Thermal correlation of the spin-½ Kitaev–Heisenberg model on the star (3.12.12) lattice at T = 16

The infinite star (3.12.12) lattice has sites A to F in each cell (x,y). With a bare letter meaning cell 0, the bonds of type 1 are the translates of A–B, C–D and E–F; those of type 2 are the translates of A–C, B–E(−1,0) and D–F; those of type 3 are the translates of A–F(0,−1), B–C and D–E. Each site has Pauli matrices X, Y, Z, and H is the sum of −2 XᵢXⱼ + YᵢYⱼ + ZᵢZⱼ over bonds of type 1, XᵢXⱼ − 2 YᵢYⱼ + ZᵢZⱼ over bonds of type 2 and XᵢXⱼ + YᵢYⱼ − 2 ZᵢZⱼ over bonds of type 3. Bound ⟨X₁X₂⟩, where spin 1 is on A and spin 2 is on B, in any equilibrium state at temperature T = 16 that has all of H's symmetries.

Bounds are rounded outwards (lower ones down, upper ones up), unless marked "about". Gaps come from the printed numbers.

In equilibrium no local operator a can lower the free energy, which gives the energy–entropy balance ⟨a†[H,a]⟩/T ≥ ⟨a†a⟩ ln(⟨a†a⟩/⟨aa†⟩). The right side is convex, and so at least its tangent (1 + t)⟨a†a⟩ − c⟨aa†⟩ whenever c ≥ eᵗ.

Number the nearby sites 3 = C, 4 = F(0,−1), 5 = E(−1,0). Then [H, X₁] = −2iZ₁Y₂ + 2iY₁Z₂ + 4iZ₁Y₃ + 2iY₁Z₃ − 2iZ₁Y₄ − 4iY₁Z₄ and [H, Z₁] = 4iY₁X₂ + 2iX₁Y₂ − 2iY₁X₃ − 4iX₁Y₃ − 2iY₁X₄ + 2iX₁Y₄, and so on. Symmetry, with complex conjugation, reduces the averages needed below to m₁ = ⟨X₁X₂⟩, m₂ = ⟨Z₁Z₂⟩, m₃ = ⟨Z₁Z₄⟩, m₄ = ⟨X₁X₄⟩, m₅ = ⟨Z₂Z₄⟩, m₆ = ⟨Y₂Y₄⟩ and m₇ = ⟨X₂X₄⟩. Each inequality is scaled to whole numbers.

For a lower bound:
a = −iY₂ + X₁Z₂ − iY₁ + Z₁X₂ has ⟨a†a⟩ = 4 − 4m₁ + 8m₂, ⟨aa†⟩ = 4 + 4m₁ and ⟨a†[H,a]⟩ = −24 + 32m₁ − 40m₂ + 16m₃ − 16m₄ + 16m₅ − 8m₆ + 8m₇, and with t = 0, c = 1 gives −3 + 20m₁ − 21m₂ + 2m₃ − 2m₄ + 2m₅ − m₆ + m₇ ≥ 0.
a = −iY₂ + X₁Z₂ + iY₁ − Z₁X₂ has ⟨a†a⟩ = 4 − 4m₁ − 8m₂, ⟨aa†⟩ = 4 + 4m₁ and ⟨a†[H,a]⟩ = −8 + 32m₁ − 8m₂ + 16m₃ − 16m₄ − 16m₅ + 8m₆ + 8m₇, and with t = 1/4, c = 9/7 gives −5 + 170m₁ + 133m₂ + 14m₃ − 14m₄ − 14m₅ + 7m₆ + 7m₇ ≥ 0.
The positive operator (1 + X₁X₄)(1 + Y₁Y₄) gives 1 − m₃ + 2m₄ ≥ 0.
Added with weights 13, 2, 27, these make −22 + 600m₁ − 7m₂ + 27m₃ − 2m₅ + m₆ + 27m₇ ≥ 0. As no m exceeds 1 in size, m₁ ≥ −7/100, about −0.070.

For an upper bound:
a = −iY₂ − X₁Z₂ + iY₁ + Z₁X₂ has ⟨a†a⟩ = 4 + 4m₁, ⟨aa†⟩ = 4 − 4m₁ − 8m₂ and ⟨a†[H,a]⟩ = 8 + 24m₁ − 24m₂ + 16m₃ − 16m₄ − 8m₇, and with t = 1/2, c = 5/3 gives 7 − 67m₁ − 89m₂ + 6m₃ − 6m₄ − 3m₇ ≥ 0.
a = −iY₂ − X₁Z₂ − iY₁ − Z₁X₂ has ⟨a†a⟩ = 4 + 4m₁, ⟨aa†⟩ = 4 − 4m₁ + 8m₂ and ⟨a†[H,a]⟩ = 24 + 40m₁ − 24m₂ + 16m₃ − 16m₄ − 8m₇, and with t = 1, c = 11/4 gives 9 − 33m₁ + 41m₂ + 2m₃ − 2m₄ − m₇ ≥ 0.
The positive operator (1 + X₁X₄)(1 + Y₁Y₄) gives 1 − m₃ + 2m₄ ≥ 0.
Added with weights 5, 11, 26, these make 160 − 698m₁ + 6m₂ + 26m₃ − 26m₇ ≥ 0. As no m exceeds 1 in size, m₁ ≤ 109/349, about 0.312.

Imposing this for every a on k connected sites, at 12 equally spaced t up to ±0.55, with stationarity and positive density matrices on k + 1 sites, is a semidefinite program. Gaps are relative to a 14-site cluster's uncertified 0.12.
k | shapes of k sites | unknown averages | m₁ ≥ | m₁ ≤ | gap | time
1 | 1 | 4 | −1.000 | 1.000 | 1667% | 0.1 s
2 | 2 | 7 | 0.067 | 0.192 | 104% | 0.2 s
3 | 2 | 66 | 0.092 | 0.150 | 48% | 2 s

At k = 3, the range is [−0.578, 0.578] without the balance inequalities, [0.090, 0.231] with only the negative t, [0.080, 0.150] with only the positive t, and [0.091, 0.152] with four t up to ±0.45. Leaving out stationarity changes neither end by as much as 0.001. At other temperatures, with the t spaced to suit, it is [0.029, 0.034] at T = 64, [0.054, 0.070] at T = 32, [0.124, 0.310] at T = 8 and [0.125, 0.493] at T = 4.